Rabi-coupled bosons on the kagome lattice at filling 1/2

Each site of the infinite kagome lattice (corner-sharing triangles) holds any number of bosons a and b, with n = n_a + n_b. A site has 4 neighbours.
H = −Σ_⟨ij⟩ K_ij + Σ u_i, with K_ij = a_i†a_j + b_i†b_j + h.c. and u = 15n_a(n_a − 1) + 15n_b(n_b − 1) − 15n_a n_b − 2(a†b + b†a).
Bound e, the lowest energy per site at mean density ⟨n⟩ = 1/2.

Bounds and percentage ranges are rounded outwards (lower ends down, upper ends up). Gaps and other percentages come from the printed numbers.

Anderson's bound writes H as a sum of overlapping cluster Hamiltonians h, each at least its lowest level. A chemical potential handles the density: replacing u by v = u + 9.5n shifts e by 4.75. Each h conserves N = Σ n, so small N can be diagonalized (levels at or near the minimum are rounded down, to certified floors). For the tail of large N, h is bounded by a sum of one-site floors, since ±K_ij ≤ n_i + n_j, and minimizing over the composition, with a†b + b†a ≤ n, gives u ≥ (15/4)n² − 17n.
A bond has h = −K₁₂ + ¼(v₁ + v₂). On |b, b⟩, |a, b⟩, |a, a⟩, |b², 0⟩, |ab, 0⟩, |a², 0⟩ (symmetrized) it is [19/4, −½√2, 0, −2, 0, 0; −½√2, 19/4, −½√2, 0, −2, 0; 0, −½√2, 19/4, 0, 0, −2; −2, 0, 0, 49/4, −½√2, 0; 0, −2, 0, −½√2, 1, −½√2; 0, 0, −2, 0, −½√2, 49/4]. For N = 0…6 the lowest levels are 0, 0.875, −0.0039, 0.997, 0.734, 4.055, 6.864. For whole n the floor is 0.9375n² − 2.875n ≥ 3n − 9.1875 on each end, so h ≥ 3N − 18.375, which is at least 2.625 from N = 7 on. So e ≥ −4.75 + 2 × (−0.0039) ≥ −4.758.

Trial states bound e from above. The best Gutzwiller product of one-site states that was found without phase separation has probabilities P(0), P(1), … ≈ 0.685, 0.133, 0.178, 0.004, <0.001, … with |⟨a⟩| = 0.36 and |⟨b⟩| = 0.36. From its unrounded amplitudes, on-site energy −3.003 and hopping −1.049 give e ≤ −4.052. Products of clusters of 2 sites, holding 1/4 of the bonds, give −4.072. Those of 3 sites, holding 1/2 of the bonds, give −4.100. Gathering everything into a cluster product of density 1, with the rest empty, gives 1/2 × (−8.306), or e ≤ −4.153.

In the table, a cluster's bonds first have equal weights within a class, each with its share of its ends. Then each u, n and bond gets its own weight. The chemical potential is optimized for every entry. Sectors up to the listed N are certified one by one, on symmetric states, which hold the lowest level by Perron–Frobenius. Gaps from the reweighted bounds to −4.153 are relative to T = 1.05, the size of the hopping energy in the phase-separated state.
clusters | sites | N ≤ | states in the largest sector | e ≥ (equal) | e ≥ (reweighted) | gap | seconds
bonds | 2 | 18 | 670 | −4.754 | −4.754 | 57% | 0.2
pairs of adjacent bonds | 3 | 14 | 5916 | −4.543 | −4.499 | 33% | 1
triangles | 3 | 11 | 784 | −4.496 | −4.496 | 33% | 0.2

At the optimum the 3-site cluster has N = 0 and 2 with weights 0.25 and 0.75. Thus −4.496 ≤ e ≤ −4.153, and the Gutzwiller bound is too high by 9.6% to 43% of T.

With the hopping scaled by s, using reweighted triangles:
s | e ≥ | Gutzwiller e ≤
1/4 | −3.878 | −3.838
1/2 | −4.002 | −3.838
3/4 | −4.212 | −3.857
5/4 | −4.836 | −4.355
3/2 | −5.216 | −4.712
2 | −6.054 | −5.508
As e is concave in s, the true hopping energy at s = 1 is at least (−6.054 + 4.153)/1 = −1.901 and at most (−4.153 + 3.878)/0.75 < −0.366.